⁸⁸Ru in the g9/2–d5/2 shell model with a surface delta force, spin 0

⁸⁸Ru is modelled as four protons and four neutrons outside an inert ⁸⁰Zr core, in the finite basis of the orbits 0g9/2 and 1d5/2 at ε = 0 and 3 MeV. They interact only through the surface delta force −4πA δ(Ω₁₂), with all radial integrals set to 1 and A = 0.3 MeV. Bound E, the lowest of the 2,414 levels with spin I = 0.

Bounds are rounded outwards (lower ones down, upper ones up). Gaps come from the printed numbers, and each set of other percentages is rounded to sum to 100%, counting any unlisted rest.

Diagonal elements of the interaction V, in MeV:
g9/2–g9/2, J = 0…9: −1.50, −0.77, −0.36, −0.34, −0.19, −0.27, −0.11, −0.30, −0.06, −0.54
g9/2–d5/2, J = 2…7: −0.57, −0.49, −0.06, −0.53, −0.01, −0.94 (T = 0) and −0.86, 0, −0.31, 0, −0.15, 0 (T = 1)
d5/2–d5/2, J = 0…5: −0.90, −0.49, −0.21, −0.27, −0.09, −0.43
Between J = 0 pairs in g9/2, d5/2, V ≈ [−1.50, −1.16; −1.16, −0.90].

Average over all determinants of protons (g9/2)⁴, neutrons (g9/2)⁴. Pair counts times means of the unrounded V, isospin 0 then 1, are 8.8·(−0.4091) + 19.2·(−0.1667) for g9/2–g9/2. With Σε = 0, this centroid, taken without regard to spin, is −6.80.

H is the sum over 28 pairs of V + (ε₁ + ε₂)/7, whose lowest eigenvalues, with their (J, T), are at least −2.143 (0, 1), −1.096 (2, 1), −1.039 (1, 0) and −0.947 (7, 0). So E ≥ 28·(−2.143) ≥ −60.01. By Yang's bound one pair state holds at most 8·26/(2·32) = 13/4 pairs, so filling the multiplets gives E ≥ (39/4)·(−2.143) + (73/4)·(−1.096) ≥ −40.90.

Minimizing ⟨H⟩ over two-body density matrices that obey necessary conditions gives a lower bound. Coupled to good angular momentum, the matrix has 44 entries, with ⟨I²⟩ = 0. D, Q and G require ⟨O†O⟩ ≥ 0 for O = aa, a†a† and a†a, and T1 and T2 require ⟨O†O + OO†⟩ ≥ 0 for a†a†a† and a†a†a, in blocks labelled by the rank and isospin of O. Where a row's optimum clearly violates a block not yet imposed, one is named.
conditions | blocks, largest size | E ≥ | gap | violated eigenvalue | time
D | 16, 3 | −41.05 | 391% | G(1, 1): −1.0 | 20 ms
DQ | 32, 3 | −41.05 | 391% | G(1, 1): −1.0 | 30 ms
DG | 36, 4 | −17.60 | 55% | T2(7/2, 1/2): −0.099 | 50 ms
DQG | 52, 4 | −17.60 | 55% | T2(7/2, 1/2): −0.099 | 60 ms
+T1 | 76, 16 | −17.60 | 55% | T2(7/2, 1/2): −0.099 | 0.2 s
+T2 | 103, 50 | −14.65 | 12% | – | 0.7 s
From above, diagonalization (204,514 states, 16 s) gives −13.78. So −14.65 ≤ E ≤ −13.78 MeV, with the lower bound from the +T2 row, whose own certificate isn't printed. Gaps to that upper bound are shares of 6.98 MeV, the trial state's gain below the centroid.

In the trial state, the DQG certificate's squares make up its gap of 3.82 MeV (D 56%, G 44%). Of its 20 G blocks, these matter most. Listed, from unrounded values, are the lowest eigenvalue at the DQ optimum, the MeV lost if the block is dropped, its squares' value in the trial state, and the main transitions in its leading square (where that is well determined).
block | eigenvalue | loss | value | transitions
(0, 1) | −0.46 | 4.3 | 0.08 | 60% d5/2→d5/2, 40% g9/2→g9/2
(3, 0) | −0.76 | 1.4 | 0.23 | 52% g9/2→g9/2, 27% d5/2→g9/2, 15% d5/2→d5/2
(7, 0) | −0.79 | 1.1 | 0.54 | 63% d5/2→g9/2, 20% g9/2→d5/2, 17% g9/2→g9/2
(5, 0) | −0.76 | 0.84 | 0.30 | 39% d5/2→g9/2, 33% d5/2→d5/2, 17% g9/2→g9/2
(1, 0) | −0.74 | 0.20 | 0.06 | –
(9, 0) | −0.80 | 0.20 | 0.15 | 100% g9/2→g9/2
(2, 1) | −0.12 | 0.067 | 0.11 | 82% d5/2→g9/2, 10% d5/2→d5/2, 8% g9/2→g9/2
(2, 0) | −0.76 | 0.035 | 0.07 | 74% d5/2→g9/2, 18% g9/2→d5/2, 6% g9/2→g9/2

The orbits' occupations (uncertified), and the number of pairs in the fullest J = 0 isotriplet:
optimum | g9/2 | d5/2 | pairs
DQ | 6.53 | 1.47 | 16.37
DQG | 6.62 | 1.38 | 3.44
+T1 | 6.62 | 1.38 | 3.44
+T2 | 7.16 | 0.84 | 2.40
diagonalization | 7.28 | 0.72 | 2.74

With ⟨H⟩ ≤ −13.78 added, the last rung proves that the lowest state has, on average, 6.17 to 7.82 nucleons in g9/2 and 0.18 to 1.83 in d5/2. So g9/2 holds at least 0.18 fewer than the 8 of simple filling.